Young-diagram inequalities for the SU(3) sawtooth chain

For each n ∈ ℤ, the sites aₙ and bₙ have three states (colours), P swaps two sites, and

H = Σₙ [4 [P(aₙ, bₙ) + P(bₙ, aₙ₊₁)] + 3 P(aₙ, aₙ₊₁)].

Bound the ground-state energy per cell, e, in exact rationals.

Bounds and percentage ranges are rounded outwards (lower ends down, upper ends up), but values after ≈ are rounded to the nearest. The gap and percentages come from the printed bounds.

Averaged over n, let x = ⟨P(aₙ, bₙ) + P(bₙ, aₙ₊₁)⟩/2 and y = ⟨P(aₙ, aₙ₊₁)⟩, so that e = 8x + 3y. A block here is two groups of sites, with one coupling inside each and one between them. The sum P(A) of all swaps in a group equals Σ(column − row) over the boxes of its Young diagram, which has at most three rows and is written by row lengths. The swaps across are P(A; B) = P(A ∪ B) − P(A) − P(B), and α⊗β → γ gives the diagrams of A, B and A ∪ B. A block's lowest level, averaged over its images under the lattice's symmetries, is a linear inequality on the means, and a linear program combines these.

Single bonds give x ≥ −1 and y ≥ −1, so e ≥ −8 − 3 = −11. Such blocks of three gain nothing in x and y alone.

Blocks of up to four sites:
- P(a₁, b₁, b₂; a₂) is least for [21]⊗[1] → [211], at −2 − 0 = −2, so 2x + y ≥ −2 (the last optimum had −3).
- 2P(a₁, a₂; b₁) − P(a₁, a₂) is least for [11]⊗[1] → [111], at 2(−3 + 1) − (−1) = −3, tied with [2]⊗[1] → [21], so 4x − y ≥ −3.
Then e = (10/3)(2x + y) + (1/3)(4x − y) ≥ −20/3 − 1 = −23/3 ≈ −7.6667. An optimal point is x = −5/6, y = −1/3.

Blocks of five sites:
- P(a₁, b₁, b₂, a₃; a₂) is least for [22]⊗[1] → [221], at −2 − 0 = −2, tied with [31]⊗[1] → [311], so x + y ≥ −1 (was −7/6).
Then e = 4(x + y) + (4x − y) ≥ −4 − 3 = −7. An optimal point is x = −4/5, y = −1/5. Such blocks of six gain nothing in x and y alone.

All two-group blocks of up to six among seven consecutive sites (ordered a₁, b₁, a₂, …), with 9 unknowns, stay at −7.

From above, take products of antisymmetrized blocks. A swap is −1 inside one, and between blocks its mean is the chance of equal colours. Periods of 1, 2, 3 and 4 cells were searched.
- Single sites, repeated every two cells: give colour 1 to a₁, colour 2 to b₁, b₂ and colour 3 to a₂. Then x = 0 and y = 0, so e ≤ 0.
- Pairs, repeated every two cells: antisymmetrize a₁b₁ in colours {1, 2} and a₂b₂ in colours {1, 3}. Then x = (−2×1 + 2×1/4)/4 = −3/8 and y = 1/4, so e ≤ −9/4 = −2.25.
- Up to three sites, repeated every three cells: antisymmetrize a₁b₁a₂ in a singlet and b₂a₃b₃ in a singlet. Then x = (−4×1 + 2×1/3)/6 = −5/9 and y = (−1 + 2×1/3)/3 = −1/9, so e ≤ −43/9 ≈ −4.7778.

Numerically, weighted clusters of 9 sites certify e ≥ −6.151 (1 s), and a matrix-product state of bond dimension 32 certifies e ≤ −5.878 (2 s). The gap between the rational bounds −7 and −43/9 is 2.22, about 23% of the best upper bound's depth below the infinite-temperature energy of 11/3. By the numerical bounds, the rational lower bound's own error is 38 to 51% of that gap.

The matrix-product state has x = −0.6596 and y = −0.2006 (uncertified). Its excess over −7 is the sum of each inequality's slack times its multiplier:

inequality | slack | multiplier | product
x + y ≥ −1 | 0.1398 | 4 | 0.5592
4x − y ≥ −3 | 0.5622 | 1 | 0.5622

These products, from the rounded means, add up to 1.1214.

With coupling J on the y bonds, e = 8x + Jy. The inequalities above give:

J | optimal x, y | e ≥
0 to 8 | −4/5, −1/5 | −32/5 − (1/5)J
8 to 16 | 0, −1 | −J